Lower bounds from spin-reflection positivity for an acyclic C₁₀H₁₂ non-Kekulé diradical in the Hubbard model

The molecule is C₁₀H₁₂, with the SMILES [CH2]C=CC(=C)C([CH2])=CC=C. Its 10 carbons, numbered in that order, have one π orbital each, and the nine bonds are 1–2–3–4–5, 6–7, 8–9–10, 4–6 and 6–8. The Hamiltonian is H = −t Σ hᵢⱼ + U Σ nᵢ↑nᵢ↓, where hᵢⱼ = Σσ (c†ᵢσ cⱼσ + h.c.) hops along a bond. Here t = 1 and U = 1, so energies are in units of t.

E(M) is the lowest energy of this finite lattice model with 10 π electrons and Sᶻ = M, that is, with total spin at least M. We certify these energies and the spin gap.

Bounds are rounded outwards (lower ones down, upper ones up), unless marked ≈. Differences and percentages come from the printed numbers, and errors marked < are rounded up.

Atoms 1, 3, 5, 6 and 9 form one sublattice, against five in the other, and we start from half the difference, M = 0. Exchange particles and holes for the down spins, with a sign on one sublattice. A state becomes a 252×252 matrix W, indexed by the occupations a of five up electrons and b of five down holes. H acts as L(W) = TW + WT + D∘W, where T is the spinless hopping, ∘ multiplies entries, and D(a, b) = 5 − a·b. The cross term is minus a Gram matrix.

Replacing a Hermitian W by |W| can't raise that term and changes no other, so some lowest state has W₀ ⪰ 0 (Lieb). If W ≻ 0 and L(W) ⪰ eW, then E(0) tr(W₀W) = tr(W₀L(W)) ≥ e tr(W₀W). This matrix form of Barta's bound needs only 252×252 factorizations for 63,504 amplitudes. The Hückel levels are ±2.127, ±1.576, ±1.197, ±0.747 and 0 (twice). W = 1 has L(W) = 2T, so the lowest five give e ≈ 2×(−5.647) = −11.294. The best determinant found gives −9.00317 and a converged Lanczos vector −9.17627. Errors below are measured from the latter, as shares of the correlation energy between the two, 0.17310.

The matrix exp(−βT) is a projected spin-density-wave state, and multiplying its entries by exp(−gD), a Gutzwiller factor, keeps it positive. With tr W² = 1 and δ = 10⁻⁷ added to the diagonal, the largest e and the Rayleigh quotient bracket E(0) (a dash is below −100):

β | g = 0 | g = 0.05 | g = 0.1 | g = 0.2 | g = 0.3
0.3 | [−10.15, −5.0] | [−10.2, −4.8] | [−10.3, −4.6] | [−10.3, −4.3] | [−10.4, −3.9]
0.5 | [−9.75, −6.9] | [−9.80, −6.8] | [−9.84, −6.6] | [−9.92, −6.2] | [−10.00, −5.8]
0.7 | [−9.54, −8.0] | [−9.56, −7.9] | [−9.60, −7.8] | [−9.68, −7.5] | [−9.77, −7.1]
1.5 | [–, −9.00] | [−30, −9.03] | [−14.0, −9.04] | [−9.33, −9.00] | [−9.40, −8.87]
3 | [–, −9.00] | [−50, −9.07] | [−25, −9.123] | [−15.0, −9.158] | [−13.6, −9.111]
10 | [–, −8.96] | [−89, −9.03] | [−71, −9.091] | [−49, −9.139] | [−38, −9.105]

The best lower bound here, at β = 1.5 and g = 0.2, errs by 89%, and the best upper bound, at β = 3 and g = 0.2, by 11%. The latter state's own lower bound is worse than that of W = 1. Lanczos vectors grown from W = 1 needn't be positive, so δ is tuned for their lower bounds.

steps | least eigenvalue of W | δ | E(0) ≥ | error | E(0) ≤ | error
4 | −0.04 | 0.1 | −9.96 | 453% | −7.612 | 904%
8 | −0.01 | 0.03 | −9.34 | 95% | −9.108 | 39%
12 | −0.001 | 0.03 | −9.32 | 83% | −9.1738 | 1.4%
16 | −2×10⁻⁴ | 0.001 | −9.216 | 23% | −9.17621 | 0.035%
24 | −7×10⁻⁷ | 10⁻⁴ | −9.1777 | 0.83% | −9.17627 | <0.006%

After 69 Lanczos steps, W's eigenvalues begin 0.690, 0.687, 0.102, 0.097 and 0.063, and two of the 252 are below 10⁻⁷. With δ = 10⁻⁷ it proves −9.17628 ≤ E(0) ≤ −9.17627, in 0.5 s. Other sectors go the same way.

M | size of W | free electrons | E(M) ≥ | E(M) ≤ | E(M) − E(M − 1)
0 | 252 | −11.294 | −9.1763 | −9.1762 | –
1 | 210 | −11.294 | −9.1652 | −9.1651 | [0.0110, 0.0112]
2 | 120 | −9.800 | −7.9800 | −7.9799 | [1.1851, 1.1853]
3 | 45 | −7.406 | −6.0145 | −6.0144 | [1.9654, 1.9656]
4 | 10 | −4.254 | −3.4892 | −3.4891 | [2.5252, 2.5254]
5 | 1 | 0.000 | 0.0000 | 0.0000 | [3.4891, 3.4892]

So the ground state is a singlet, and the lowest state of higher spin is 0.0110 to 0.0112 above it, against 0.000 for free electrons.